Eight neutrons in the 0j15/2 shell with a Gaussian force: bounds on the lowest I = 16 level

Eight neutrons occupy one j = 15/2 orbit, a finite basis of 16 states. In MeV,
H = −2 n₀ − 1.48 n₂ − 0.81 n₄ − 0.36 n₆ − 0.07 n₈ + 0.16 n₁₀ + 0.43 n₁₂ + 0.94 n₁₄,
where n_J counts the pairs of angular momentum J = 0, 2, …, 14. The pair energies come, scaled and rounded, from an attraction ∝ exp(−r²/μ²) in even partial waves, and a repulsion half as strong in odd ones, with μ = 1.5 in units of the oscillator length. Bound E, the lowest of the 25 levels with total spin I = 16.

Bounds are rounded outwards (lower ones down, upper ones up), and the certificate's collected terms down. Gaps and percentages come from the printed numbers.

⟨H⟩ depends only on the mean n_J ≥ 0, so minimizing it under any conditions that every state obeys bounds E from below. There are 8·7/2 = 28 pairs, so E ≥ 28·(−2) = −56. Written as a sum over pairs, I² fixes X = 6 n₂ + 20 n₄ + 42 n₆ + 72 n₈ + 110 n₁₀ + 156 n₁₂ + 210 n₁₄ at I(I + 1) + 8·6·j(j + 1) = 272 + 3060 = 3332. These sum rules give −9.36, at n₀ = 182/15 and n₁₄ = 238/15.

The square of the rank-k multipole operator (k = 2, …, 15) can't be negative. Recoupled into pairs, it is G_k = 8 + 2 Σ R_k(J) n_J ≥ 0, with R_k(J) = −16{15/2 15/2 J; 15/2 15/2 k} (a 6j symbol). With v particles unpaired (the seniority), the quasi-spin Casimir gives n₀ = (8 − v)(10 − v)/32. The levels divide into 4 with v = 4, 12 with v = 6 and 9 with v = 8, so n₀ ≤ 3/4.

Of these 15 inequalities the minimum violates eight. Each step imposes the violated one that raises the bound most. Only the closest runners-up are named, and bounds come from the unrounded minima.
1. G₃ = 8 − (881790 n₀ + 642694 n₂ + 194470 n₄ − 236642 n₆ − 400722 n₈ − 164970 n₁₀ + 294294 n₁₂ + 248430 n₁₄)/440895 is −25.2 there. Imposing G₃ ≥ 0 gives E ≥ 0.26, at n₀ ≈ 5.28, n₈ ≈ 10.43 and n₁₄ ≈ 12.29. In its place, G₁₅ (which was −16) would give −0.18, n₀ ≤ 3/4 would give −4.25 and G₇ (which was −22) would give −4.69.
2. G₅ = 8 − (25194 n₀ + 9386 n₂ − 8758 n₄ − 7462 n₆ + 6738 n₈ + 4914 n₁₀ − 9438 n₁₂ + 11154 n₁₄)/12597 is −19.0 there. Imposing G₅ ≥ 0 gives E ≥ 1.46, at n₀ ≈ 3.26, n₁₀ ≈ 14.20, n₁₂ ≈ 8.19 and n₁₄ ≈ 2.34. In its place, n₀ ≤ 3/4 would give 1.46, G₁₅ (which was −2.7) would give 0.88 and G₁₁ (which was −4.7) would give 0.68.
3. Imposing n₀ ≤ 3/4 gives E ≥ 2.05, at n₀ = 3/4, n₂ ≈ 3.43, n₁₀ ≈ 13.43, n₁₂ ≈ 6.42 and n₁₄ ≈ 3.96. In its place, G₁₁ (which was −8.4) would give 1.90.
4. G₁₀ = 8 + (1560090 n₀ − 747270 n₂ + 527850 n₄ − 449190 n₆ + 474810 n₈ − 515014 n₁₀ − 244902 n₁₂ − 12054 n₁₄)/780045 is −4.7 there. Imposing G₁₀ ≥ 0 gives E ≥ 2.16, at n₀ = 3/4, n₂ ≈ 3.464, n₈ ≈ 3.095, n₁₀ ≈ 8.684, n₁₂ ≈ 7.191 and n₁₄ ≈ 4.815. In its place, G₂ (which was −1.9) would give 2.12.
Now all 15 hold. For a certificate, subtract the conditions with rounded multipliers, collect terms, and give all 28 pairs the lowest coefficient:
H ≥ H − 0.28008 G₃ − 0.059215 G₅ − 0.30105 (3/4 − n₀) − 0.023879 G₁₀ − 0.010565 (X − 3332)
≥ 32.0714 − 1.0682 n₀ − 1.0682 n₂ − 0.9551 n₄ − 0.9754 n₆ − 1.0682 n₈ − 1.0681 n₁₀ − 1.0681 n₁₂ − 1.0681 n₁₄
≥ 32.0714 − 28·1.0682 ≥ 2.16.
Leaving out one group at a time, the linear program falls to −3.62 without the odd-rank G_k, to 1.93 without seniority and to 2.05 without the even-rank G_k.

Trial states in this sector bound E from above. One of greatest G₂, with n_J ≈ 0.51, 1.38, 2.99, 3.02, 3.51, 3.36, 4.90, 8.34, gives E ≤ 3.67. The best I = 16 vector in 141 determinants (20 ms), with n_J ≈ 0.70, 1.70, 2.00, 2.67, 3.44, 4.49, 5.58, 7.42, gives E ≤ 3.35. The best vector's excess of 1.19 MeV over 2.16 comes from the certificate's terms (multiplier times value in the unrounded state), led by 0.28008·1.57 for G₃ (37%), 0.0928·2.67 for n₆ (21%), 0.1131·2.00 for n₄ (19%), 0.059215·2.32 for G₅ (12%) and 0.023879·4.86 for G₁₀ (10%).

For O of the form a†a†a† (T1) or a†a†a (T2), the three-body terms of O†O + OO† ≥ 0 cancel, which leaves 40 matrix conditions on the n_J, of size ≤ 8. Step 4 violates 25, above all T2 at rank 9/2. That one implies −37 n₀ − 77 n₂ + 106 n₄ + 105 n₆ − 38 n₈ − 18 n₁₀ + 66 n₁₂ − 45 n₁₄ ≥ 0, where step 4 has −310, and this cut alone gives 2.45. With all 40, a minimum (uncertified) has n_J ≈ 0.75, 2.27, 1.13, 1.49, 3.34, 6.12, 7.22, 5.69.
conditions | E ≥ | gap | time
sum rules | −9.36 | 432% | <1 ms
linear program | 2.16 | 40% | 1 ms
+ T1 | 2.55 | 27% | 20 ms
+ T2 | 2.88 | 16% | 50 ms
Gaps to the upper bound are shares of the 2.94 MeV spread of the pair energies. So 2.88 ≤ E ≤ 3.35 MeV, with the lower bound from the T2 row, whose own certificate isn't printed.

Nearby spins have these numbers of levels, two lower bounds and upper bound.
I | levels | linear program | + T1, T2 | E ≤
12 | 34 | 0.74 | 1.33 | 1.90
13 | 27 | 1.21 | 1.93 | 2.34
14 | 30 | 1.32 | 1.90 | 2.32
15 | 23 | 1.82 | 2.54 | 3.15
16 | 25 | 2.16 | 2.88 | 3.35
17 | 19 | 2.52 | 3.23 | 3.92
18 | 20 | 2.90 | 3.61 | 4.19
19 | 14 | 3.30 | 4.01 | 4.84
A further trial vector, of unrestricted spin, puts the ground state at or below −0.59. Run on all 32 possible spins, listed or not, the linear program leaves I = 0, 2 or 4 for it, the least bound among the rest being −0.58 at I = 3. Adding T1 and T2 proves that I = 0, the least bound among the rest being −0.49 at I = 6, where only the linear program was run.